Casimir inequalities for a spin-(½, 1, ½) Heisenberg strip with three sites, seven squares and seven pentagons per cell

Each cell n ∈ ℤ has spins aₙ, bₙ and cₙ of lengths ½, 1 and ½ (ħ = 1), and

H = Σₙ [aₙ·cₙ + aₙ·aₙ₊₁ + cₙ·cₙ₊₁ + aₙ·bₙ₊₁ + bₙ·cₙ₊₁ + bₙ·bₙ₊₁ + cₙ·aₙ₊₂].

Bound the ground-state energy per cell, e, in exact rationals by adding angular momenta.

Bounds and percentage ranges are rounded outwards (lower ends down, upper ends up), but a fraction's decimal after ≈ is rounded to the nearest. The gap and percentages come from the printed bounds.

Averaged over n, let x = ⟨aₙ·cₙ⟩, y = ⟨aₙ·aₙ₊₁ + cₙ·cₙ₊₁⟩/2, z = ⟨aₙ·bₙ₊₁ + bₙ·cₙ₊₁⟩/2, u = ⟨bₙ·bₙ₊₁⟩ and v = ⟨cₙ·aₙ₊₂⟩, so that e = x + 2y + 2z + u + v. A block here is two groups of spins, with one coupling inside each and one between them. The pairs in a group of total length A add up to [A(A + 1) − Σs(s + 1)]/2, and groups of lengths A ≥ B have a scalar product in [−B(A + 1), AB]. A block's lowest level, averaged over its images under the lattice's symmetries, is a linear inequality on the means, and a linear program combines these.

Single bonds give x ≥ −3/4, y ≥ −3/4, z ≥ −1, u ≥ −2 and v ≥ −3/4, so e ≥ −3/4 − 3/2 − 2 − 2 − 3/4 = −7.

Blocks of three spins:
- c₁·(a₁ + a₃) ≥ −½×(1 + 1), so x + v ≥ −1 (the last optimum had −3/2).
- a₁·(a₂ + b₂) ≥ −½×(3/2 + 1), so y + z ≥ −5/4 (was −7/4).
- b₂·(b₁ + b₃) ≥ −1×(2 + 1), so u ≥ −3/2 (was −2).
Then e = (x + v) + 2(y + z) + u ≥ −1 − 5/2 − 3/2 = −5. An optimal point is x = −1/2, y = −1/2, z = −3/4, u = −3/2, v = −1/2.

Blocks of four spins:
- c₁·(a₁ + c₂ + a₃) ≥ −½×(3/2 + 1), so x + y + v ≥ −5/4 (was −3/2).
- c₂·(b₁ + a₂ + a₄) ≥ −½×(2 + 1), so x + z + v ≥ −3/2 (was −7/4).
- a₂·(a₁ + a₃ + b₃) ≥ −½×(2 + 1), so 2y + z ≥ −3/2 (was −7/4).
- b₂·(a₁ + b₁ + b₃) ≥ −1×(5/2 + 1), so z + 2u ≥ −7/2 (was −15/4).
Then e = (1/3)(x + y + v) + (2/3)(x + z + v) + (5/6)(2y + z) + (1/2)(z + 2u) ≥ −5/12 − 1 − 5/4 − 7/4 = −53/12 ≈ −4.4167. An optimal point is x = −5/12, y = −5/12, z = −2/3, u = −17/12, v = −5/12.

Blocks of five spins:
- a₂·(a₁ + c₂ + a₃ + b₃) ≥ −½×(5/2 + 1), so x + 2y + z ≥ −7/4 (was −23/12).
- c₂·(b₁ + c₁ + a₂ + a₄) ≥ −½×(5/2 + 1), so x + y + z + v ≥ −7/4 (was −23/12).
- c₂·(c₁ + a₂ + c₃ + a₄) ≥ −½×(2 + 1), so x + 2y + v ≥ −3/2 (was −5/3).
- c₂·(b₁ + c₁ + c₃ + a₄) ≥ −½×(5/2 + 1), so 2y + z + v ≥ −7/4 (was −23/12).
- b₂·(a₁ + b₁ + b₃ + c₃) ≥ −1×(3 + 1), so z + u ≥ −2 (was −25/12).
Then e = (1/4)(x + 2y + z) + (1/2)(x + y + z + v) + (1/4)(x + 2y + v) + (1/4)(2y + z + v) + (z + u) ≥ −7/16 − 7/8 − 3/8 − 7/16 − 2 = −33/8 = −4.125. An optimal point is x = −3/8, y = −3/8, z = −5/8, u = −11/8, v = −3/8.

Blocks of six spins:
- c₂·(b₁ + c₁ + a₂ + c₃ + a₄) ≥ −½×(3 + 1), so x + 2y + z + v ≥ −2 (was −17/8).
Then e = (x + 2y + z + v) + (z + u) ≥ −2 − 2 = −4. An optimal point is x = −3/4, y = −1/4, z = −1/2, u = −3/2, v = −1/4.

All two-group blocks of up to six among nine consecutive spins (ordered a₁, b₁, c₁, a₂, …), with 16 unknowns, give e ≥ −3.6618 from 16 inequalities, a separate certificate that is not printed.

From above, take products of blocks in which two groups at full length are coupled to their least total spin. The projection theorem gives the moments, and a bond between blocks has their product. Periods of 1, 2 and 3 cells were searched.
- Single spins, repeated every two cells: point a₁, b₁, c₂ up and c₁, a₂, b₂ down. Then x = −1/4, y = −1/4, z = (−2×1/2 + 2×1/2)/4 = 0, u = −1 and v = −1/4, so e ≤ −2.
- Pairs, repeated every two cells: couple a₁ with a₂ to a singlet, so that ⟨a₁·a₂⟩ = −3/4; point b₁, c₁ up and b₂, c₂ down. Then x = 0, y = (−3/4 + 0 − 2×1/4)/4 = −5/16, z = (2×0 − 2×1/2)/4 = −1/4, u = −1 and v = 0, so e ≤ −17/8 = −2.125.
- Up to four spins, repeated every two cells: couple a₁ with a₂ to a singlet, so that ⟨a₁·a₂⟩ = −3/4; couple b₁ + c₃ (spin 3/2) with b₂ + c₂ (spin 3/2) to a singlet, so that, for example, ⟨b₁·b₂⟩ = −5/3, ⟨b₁·c₂⟩ = −5/6 and ⟨c₂·c₃⟩ = −5/12. Then x = 0, y = (−3/4 + 2×0 − 5/12)/4 = −7/24, z = (2×0 − 2×5/6)/4 = −5/12, u = (−5/3 + 0)/2 = −5/6 and v = 0, so e ≤ −9/4 = −2.25.

Numerically, weighted clusters of 11 spins certify e ≥ −3.556 (0.5 s for the best cluster tried), and a matrix-product state of bond dimension 32 certifies e ≤ −3.252 (0.9 s). The gap between the rational bounds −3.6618 (from all two-group blocks) and −9/4 is 1.41, about 43% of |e| ≈ 3.252. By the numerical bounds, the rational lower bound's own error is 7 to 30% of that gap.

The matrix-product state has x = −0.144, y = −0.304, z = −0.540, u = −1.151 and v = −0.270 (uncertified). Its excess over −4, which includes its own error, is the sum of each inequality's slack times its multiplier:

inequality | slack | multiplier | product
x + 2y + z + v ≥ −2 | 0.438 | 1 | 0.438
z + u ≥ −2 | 0.309 | 1 | 0.309

These products, from the rounded means, add up to 0.747.

With coupling J on the v bonds, e = x + 2y + 2z + u + Jv. Leaving out the uncoupled pairs, the inequalities above give:

J | optimal x, y, z, u, v | e ≥
0 to 1 | −3/4, −1/4, −1/2, −3/2, −1/4 | −15/4 − (1/4)J
1 to 4 | −1/4, −1/4, −1/2, −3/2, −3/4 | −13/4 − (3/4)J